Weighted clusters for the mixed-field Ising antiferromagnet on a modulated pyrochlore lattice, J = (0.5, 0.4, 1), g = 3, h = 1.2

Spins 1/2 with Pauli matrices X, Y, Z sit on an infinite pyrochlore lattice with a periodic pattern of couplings. Its 3D cell has four sites (A1, A2, B1, B2), and A2(−1,1,0) is A2 shifted by (−1,1,0) cells. Each cell's twelve bonds form three symmetry classes:
class 1, J₁ = 0.5: A1–A2, A1–A2(−1,1,0) (making chains)
class 2, J₂ = 0.4: A1–B1, A1–B1(−1,0,0), A1–B2, A1–B2(−1,0,−1), A2–B1, A2–B1(0,−1,0), A2–B2, A2–B2(0,−1,−1) (making a connected net)
class 3, J₃ = 1: B1–B2, B1–B2(0,0,−1) (making chains)
H = Σ J ZᵢZⱼ − h Σ Xᵢ − g Σ Zᵢ counts each bond once, with g = 3 and h = 1.2. Bound the ground-state energy per site, e.

Bounds are rounded outwards (lower ones down, upper ones up). Gaps and percentages come from the printed numbers.

Let z₁, z₂, z₃ be the means of ⟨ZZ⟩ over each class, x(A), x(B) those of ⟨X⟩ over each letter's sites and m(A), m(B) those of ⟨Z⟩ over each letter's sites. Then e = 0.25 z₁ + 0.8 z₂ + 0.5 z₃ − 0.6 x(A) − 0.6 x(B) − 1.5 m(A) − 1.5 m(B). A site's X term anticommutes with its half of its bonds plus its Z term, of norm 4.3 at an A site and 4.8 at a B site. Their squares add, so e ≥ −(1/2)√(1.2² + 4.3²) − (1/2)√(1.2² + 4.8²) ≥ −4.7061.

Any state bounds e from above. These repeat a unit along the given cell vectors, perhaps with commuting or disjoint gates on top, so that interval arithmetic can evaluate them on the infinite lattice.
optimized unit | repeated by | e ≤
four unentangled spins | (1,0,0) (0,1,0) (0,0,1) | −2.2270
four spins with 12 commuting gates exp(−iθSᶻSᶻ), one a bond, in local axes | (1,0,0) (0,1,0) (0,0,1) | −2.2785
one 16-site cluster | (1,1,0) (1,−1,0) (0,1,2) | −2.2727
one 16-site cluster joined by four 4-site gates | (1,0,0) (1,−1,1) (0,2,2) | −2.2849

For Anderson's cluster bound, spread one cell's total couplings, 1 for z₁, 3.2 for z₂, 2 for z₃, −2.4 for x(A), −2.4 for x(B), −6 for m(A) and −6 for m(B), over the matching terms in a cluster, to make an operator W. Averaged over its symmetry copies, ⟨W⟩ = 4e in the ground state, so e ≥ λ/4 for its lowest eigenvalue λ. The weights can be tuned, and other terms added with weights that cancel over equivalent places, since neither changes that average. These are five of 38 clusters tried with tuned weights, each the best trade-off of bound and simplicity in its size range, except IV, picked as a weaker contrast:
I, a tetrahedron with two of its twelve neighbours: A1, A2, B1, B2, B1(0,0,1), B2(0,0,−1)
II, a triangle with five of its ten neighbours: A2, B1, B2, A1, B1(0,−1,0), B2(0,−1,−1), B1(0,0,1), B2(0,0,−1)
III, a tetrahedron with six of its twelve neighbours: A1, A2, B1, B2, B1(0,0,1), B2(0,0,−1), B1(−1,0,0), B1(0,−1,0), B2(−1,0,−1), B2(0,−1,−1)
IV, A1 with its six neighbours and four further sites: A1, A2, A2(−1,1,0), B1, B2, B1(−1,0,0), B2(−1,0,−1), B1(0,−1,0), B1(−1,1,0), B2(−1,1,0), B2(0,−1,−1)
V, B1 with its six neighbours and six further sites: B1, B2, B2(0,0,−1), B1(0,0,1), B1(0,0,−1), A1, A2, A1(1,0,0), A2(0,1,0), A1(0,0,−1), A2(0,0,−1), A1(1,0,1), A2(0,1,1)

The table has certified lower bounds on e, with the number of free weights in brackets. The gap is from a row's best bound to the best trial state's energy, relative to that energy's magnitude, 2.2849.
cluster | sites | bonds by class | equal weights | tuned weights | added pair terms | added three-site terms | gap | seconds
I | 6 | 1+4+3 | −2.6200 | −2.3000 (3) | −2.2979 (8) | −2.2979 (12) | 0.57% | 0.1
II | 8 | 1+6+4 | −2.5239 | −2.2941 (10) | −2.2919 (35) | −2.2918 (127) | 0.30% | 5
III | 10 | 1+8+5 | −2.4698 | −2.2935 (7) | −2.2917 (22) | −2.2917 (58) | 0.30% | 5
IV | 11 | 2+12+4 | −2.3377 | −2.3208 (7) | −2.3207 (36) | not run | 1.6% | 3
V | 13 | 4+16+4 | −2.4027 | −2.2923 (11) | −2.2920 (64) | not run | 0.31% | 20
On III, tuned weights close 95% of the gap from −2.4698, added pair terms 0.97% and added three-site terms none. The 10 sites of III beat the 11 of IV by 0.029.

Number the sites of II from 1 to 8. Each row's terms share its weight evenly.
for | terms | equal weight | mean in a ground state of that W | tuned weight
z₁ | 1–4 | 1 | 0.703 | 1
z₂ | 1–2, 1–3 | 16/15 | −0.266 | 1.61
z₂ | 1–5, 1–6 | 16/15 | 0.341 | 0.93
z₂ | 2–4, 3–4 | 16/15 | −0.267 | 0.66
z₃ | 2–3 | 0.5 | −0.251 | 1.05
z₃ | 2–8, 3–7 | 1 | −0.312 | 0.93
z₃ | 5–6 | 0.5 | 0.035 | 0.02
x(A) | 1 | −1.2 | 0.571 | −2.22
x(A) | 4 | −1.2 | 0.450 | −0.18
x(B) | 2, 3 | −0.8 | 0.865 | −2.33
x(B) | 5, 6 | −0.8 | 0.828 | 0
x(B) | 7, 8 | −0.8 | 0.374 | −0.07
m(A) | 1 | −3 | 0.801 | −4.64
m(A) | 4 | −3 | 0.889 | −1.36
m(B) | 2, 3 | −2 | −0.281 | −4.68
m(B) | 5, 6 | −2 | 0.476 | −0.74
m(B) | 7, 8 | −2 | 0.917 | −0.58
Equal weights let m(B) be −0.281 on site 2 but 0.917 on the equivalent site 7. Tuning gives these two terms the weights −2.3 and −0.29, and both means become 0.423 in a mixture of the tuned W's lowest states. With these rounded weights, interval Cholesky factorization proves W ≥ −9.1803, so e ≥ −2.2951. The table's −2.2941 comes from a separate certificate, with the weights tuned to seven decimals.

That optimum still tells apart operators that the lattice makes equivalent. Added terms equalize the set below, the best of up to four tried, using two of the 25 further free weights.
added terms | mean beforehand | weight
X₂X₃ | 0.679 | 0.501
X₂X₈, X₃X₇ | 0.669 | −0.505
X₅X₆ | 0.704 | 0.004
The 17 earlier weights are now 1, 1.61, 0.893, 0.697, 1.202, 0.774, 0.024, −2.239, −0.161, −2.748, −0.01, 0.358, −4.653, −1.347, −4.732, −0.714, −0.554. With this rounding, W ≥ −9.1729, so e ≥ −2.2933, a gain of 0.0018. The table's −2.2919 comes from a separate certificate, with all 35 free weights tuned to seven decimals.

The best lower bound is the table's entry for III with added pair terms, whose certificate isn't printed. So −2.2917 ≤ e ≤ −2.2849, which is 0.0579 to 0.0647 below the unentangled state's −2.2270. Diagonalizing 16 sites with periods (1,1,1) (1,−1,1) (1,−1,−1) gives an uncertified −2.2879.
uncertified mean | optimum of cluster III | best trial state | difference × coefficient in e
z₁ | 0.5407 | 0.5629 | 0.0056
z₂ | 0.2844 | 0.3005 | 0.0129
z₃ | −0.0266 | 0.0004 | 0.0135
x(A) | 0.6378 | 0.6359 | 0.0011
x(B) | 0.8238 | 0.8279 | −0.0025
m(A) | 0.7541 | 0.7612 | −0.0107
m(B) | 0.4219 | 0.4308 | −0.0134
The last column adds up to 0.0065, which differs from cluster III's gap of 0.0068 owing to rounding.

Retuning cluster III, without added terms, at other values of g gives these bounds, beside some of its uncertified means:
g | e ≥ | m(A) | m(B)
0 | −1.3993 | 0.00 | 0.00
1 | −1.4985 | 0.30 | 0.10
2 | −1.8002 | 0.57 | 0.23
4 | −2.9667 | 0.85 | 0.66
5 | −3.7843 | 0.91 | 0.83
7 | −5.6304 | 0.97 | 0.95
Used as a trial state at another g, the original ground state has energy e + (−0.5 m(A) − 0.5 m(B))(g − 3), which can't be below that row's bound. Since e ≤ −2.2849, g = 4 gives 0.5 m(A) + 0.5 m(B) ≤ (−2.9667 + 2.2849)/(−1) ≤ 0.682 and g = 2 gives 0.5 m(A) + 0.5 m(B) ≥ (−1.8002 + 2.2849)/1 ≥ 0.484.